Building Bazley's bound for ¹Σg⁺, ³Σu⁺ and ¹Σu⁺ in C₃¹⁶⁺ (line, R = 1 bohr)

Two electrons move in the continuum around fixed nuclei: C(1), C(2) and C(3) lie on a line in that order, with spacing R, where R = 1. In atomic units Ĥ = h₁ + h₂ + 1/r₁₂, with h = −∇²/2 − 6/r_C(1) − 6/r_C(2) − 6/r_C(3). Energies omit the nuclear repulsion, 2·36/1 + 36/2 = 90. The point group is D∞h, of whose rotations about the z axis only multiples of 45° are used to sort the states. In each of the sectors ¹Σg⁺ (totally symmetric), ³Σu⁺ (transforming like z) and ¹Σu⁺, the levels are E₀ ≤ E₁ ≤ …, with each multiplet counted once. Which configurations carry the lower bound on E₀?

Bounds are rounded outwards (lower ones down, upper ones up). Gaps and percentages come from the printed numbers.

The states of h below −7.8 are counted by the eigenvalues above 1 of its Birman–Schwinger kernel. Expanding that in 1950 Sturmians, with a bound on the rest, shows that eigenvalue number 25 is at most 0.973, so there are only 24: 6×σg + 4×σu + 3×πu + 2×πg + δg + δu. Gaussian orbitals |i⟩ approximate those, and πg + 2×πu + 3×σg + 2×σu more, marked °, allow for correlation. Bounds on their residuals prove h ≥ Σ eᵢ|i⟩⟨i| − 7.8(1 − P), where P projects on all 35. These are the main ones used below, with their radius about the centre of charge, their mean inverse distance from each kind of centre (which shows where they sit) and their e:

orbital | √⟨r²⟩ | ⟨1/r_C(1)⟩ | ⟨1/r_C(2)⟩ | e
1σg | 0.321 | 1.04 | 5.86 | −30.085
1σu | 1.01 | 3.21 | 1.04 | −27.129
2σg | 1.01 | 3.21 | 1.20 | −26.996
2σu | 0.723 | 1.35 | 1.85 | −15.994
3σg | 0.85 | 1.14 | 2.04 | −14.537
3σu | 1.4 | 1.07 | 0.78 | −11.181
4σu | 1.5 | 0.88 | 1.03 | −8.660
6σg | 1.6 | 0.72 | 1.08 | −8.256
7σg° | 1.3 | 1.35 | 1.83 | −5.824
5σu° | 1.4 | 2.26 | 0.83 | −5.201
6σu° | 0.93 | 2.03 | 1.97 | −4.295
9σg° | 1.0 | 1.09 | 4.72 | −2.624

Without repulsion a configuration has its bare energy, the sum of its e. A state with an electron outside P is only known to lie above −30.085 − 7.8 = −37.885, a ceiling on every bound from these orbitals. Bazley's projection restores part of the repulsion: by Cauchy–Schwarz, 1/r₁₂ is at least the operator that is (Q r₁₂ Q)⁻¹ on a set Q of configurations and 0 elsewhere, so that replacement lowers every level. A bound is set either by an eigenvalue of the matrix inside Q or by something left outside. Q starts from the lowest configuration. Each later step adds the lowest one outside if that holds the bound down, and otherwise the one that gains most at that step. The first few give a certificate: with their bare energies D on a diagonal and a rounded matrix M ≥ Q r₁₂ Q, completing squares in D + M⁻¹ − x leaves as many negative ones as there are eigenvalues below x. That is done with the exact M⁻¹ and shown rounded, without terms under 0.0005, and rounding M and x can leave it a little below the table's row for the same configurations. The conclusions use each table's last row, and not these short certificates.

¹Σg⁺ has 9·10/2 (σg⊗σg) + 6·7/2 (σu⊗σu) + 5·6/2 (πu⊗πu) + 3·4/2 (πg⊗πg) + 1·2/2 (δg⊗δg) + 1·2/2 (δu⊗δu) = 89 configurations. From above, 256 correlated Gaussians give −56.9957, which leaves 3.1743 to recover from bare (1σg)².

added to Q | its bare energy | bound set by | E₀ ≥ | recovered
(1σg)² | −30.085 − 30.085 = −60.170 | Q's matrix | −57.633 | 79.9%
1σg 3σg | −30.085 − 14.537 = −44.622 | Q's matrix | −57.552 | 82.5%
1σg 2σg | −30.085 − 26.996 = −57.081 | Q's matrix | −57.502 | 84.1%
1σg 9σg° | −30.085 − 2.624 = −32.709 | Q's matrix | −57.456 | 85.5%
1σg 6σg | −30.085 − 8.256 = −38.341 | Q's matrix | −57.397 | 87.4%
1σg 7σg° | −30.085 − 5.824 = −35.909 | Q's matrix | −57.381 | 87.9%
3σg 9σg° | −14.537 − 2.624 = −17.161 | Q's matrix | −57.377 | 88.0%
all 89 |  | Q's matrix | −57.253 | 91.9%

For the first three, with x = −57.509:

rows of M | rows of M⁻¹, to four decimals | diagonal of D + M⁻¹ − x
0.395  −0.105  −0.144 | 2.7982  0.4034  0.4370 | 0.1372
−0.105  0.828  −0.092 | 0.4034  1.2783  0.1745 | 14.1653
−0.144  −0.092  1.007 | 0.4370  0.1745  1.0715 | 1.4995

The quadratic form is about 14.165(v₂ + 0.028v₁ + 0.012v₃)² + 1.497(v₃ + 0.289v₁)² + 0.0010v₁². Outside Q nothing is below (1σu)² at −54.258, so E₀ ≥ −57.509, against the table's −57.502.

³Σu⁺ has 9·6 (σg⊗σu) + 5·3 (πu⊗πg) + 1·1 (δg⊗δu) = 70 configurations. From above, 256 correlated Gaussians give −56.1738, which leaves 1.0402 to recover from bare 1σg 1σu.

added to Q | its bare energy | bound set by | E₀ ≥ | recovered
1σg 1σu | −30.085 − 27.129 = −57.214 | Q's matrix | −56.265 | 91.2%
2σg 2σu | −26.996 − 15.994 = −42.990 | Q's matrix | −56.253 | 92.4%
1σu 2σg | −27.129 − 26.996 = −54.125 | Q's matrix | −56.242 | 93.4%
1σg 2σu | −30.085 − 15.994 = −46.079 | Q's matrix | −56.232 | 94.4%
1σg 3σu | −30.085 − 11.181 = −41.266 | Q's matrix | −56.228 | 94.8%
1σg 5σu° | −30.085 − 5.201 = −35.286 | Q's matrix | −56.224 | 95.2%
2σg 4σu | −26.996 − 8.660 = −35.656 | Q's matrix | −56.222 | 95.4%
all 70 |  | Q's matrix | −56.213 | 96.2%

For the first three, with x = −56.243:

rows of M | rows of M⁻¹, to four decimals | diagonal of D + M⁻¹ − x
1.055  −0.127  −0.157 | 0.9756  0.1208  0.0888 | 0.0046
−0.127  1.146  −0.164 | 0.1208  0.8982  0.0854 | 14.1512
−0.157  −0.164  1.948 | 0.0888  0.0854  0.5277 | 2.6457

The quadratic form is about 14.151(v₂ + 0.009v₁ + 0.006v₃)² + 2.645(v₃ + 0.033v₁)² + 0.0007v₁². Outside Q nothing is below 1σg 2σu at −46.079, so E₀ ≥ −56.243, against the table's −56.242.

¹Σu⁺ has 9·6 (σg⊗σu) + 5·3 (πu⊗πg) + 1·1 (δg⊗δu) = 70 configurations. From above, 256 correlated Gaussians give −56.1116, which leaves 1.1024 to recover from bare 1σg 1σu.

added to Q | its bare energy | bound set by | E₀ ≥ | recovered
1σg 1σu | −30.085 − 27.129 = −57.214 | Q's matrix | −56.220 | 90.2%
1σg 2σu | −30.085 − 15.994 = −46.079 | Q's matrix | −56.198 | 92.2%
1σu 2σg | −27.129 − 26.996 = −54.125 | Q's matrix | −56.183 | 93.5%
2σg 2σu | −26.996 − 15.994 = −42.990 | Q's matrix | −56.178 | 94.0%
1σg 3σu | −30.085 − 11.181 = −41.266 | Q's matrix | −56.172 | 94.5%
1σg 5σu° | −30.085 − 5.201 = −35.286 | Q's matrix | −56.168 | 94.9%
2σg 6σu° | −26.996 − 4.295 = −31.291 | Q's matrix | −56.165 | 95.2%
all 70 |  | Q's matrix | −56.155 | 96.1%

For the first three, with x = −56.185:

rows of M | rows of M⁻¹, to four decimals | diagonal of D + M⁻¹ − x
1.007  −0.132  −0.115 | 1.0512  0.1870  0.2941 | 0.0222
−0.132  0.690  0.033 | 0.1870  1.4884  −0.0708 | 11.5944
−0.115  0.033  0.390 | 0.2941  −0.0708  2.6568 | 4.7168

The quadratic form is about 11.594(v₂ + 0.016v₁ − 0.006v₃)² + 4.716(v₃ + 0.063v₁)² + 0.0007v₁². Outside Q nothing is below 2σg 2σu at −42.990, so E₀ ≥ −56.185, against the table's −56.183.

Taking out of the full Q every configuration with an orbital of one symmetry lowers the bounds by:

orbitals | ¹Σg⁺ | ³Σu⁺ | ¹Σu⁺
σg | 2.917 (to bare (1σg)²) | 1.001 (to bare 1σg 1σu) | 1.059 (to bare 1σg 1σu)
σu | 0.030 | 1.001 (to bare 1σg 1σu) | 1.059 (to bare 1σg 1σu)
πu | 0.050 | 0.002 | 0.003
πg | under 0.001 | 0.002 | 0.003
δg | under 0.001 | under 0.001 | under 0.001
δu | under 0.001 | under 0.001 | under 0.001

The full bounds took 41 s. In the vector that attains each (uncertified), the slack comes from the projected repulsion and from replacing h by e. Those two parts reach from the unrounded bound up to that vector's own true energy, and so need not add up to the gap to the Gaussians' upper bound. That gap is also given relative to the ionization energy (the ion's ground energy, from a separate trial function, less this level's upper bound: −30.066 + 56.995 = 26.929 for ¹Σg⁺, −30.066 + 56.173 = 26.107 for ³Σu⁺, −30.066 + 56.111 = 26.045 for ¹Σu⁺).

sector | leading weights | true − projected repulsion | ⟨h₁ + h₂⟩ − bare | gap
¹Σg⁺ | (1σg)² 0.866, 1σg 2σg 0.130, 1σg 3σg 0.0012 | 2.7283 − 2.4684 = 0.2599 | 0.0377 | 0.2573 (0.96%)
³Σu⁺ | 1σg 1σu 0.998, 1σu 2σg 0.0012, 1σg 2σu 0.00010 | 1.0016 − 0.9944 = 0.0072 | 0.0327 | 0.0392 (0.15%)
¹Σu⁺ | 1σg 1σu 0.995, 1σu 2σg 0.0044, 1σg 2σu 0.00026 | 1.0525 − 1.0411 = 0.0114 | 0.0332 | 0.0434 (0.17%)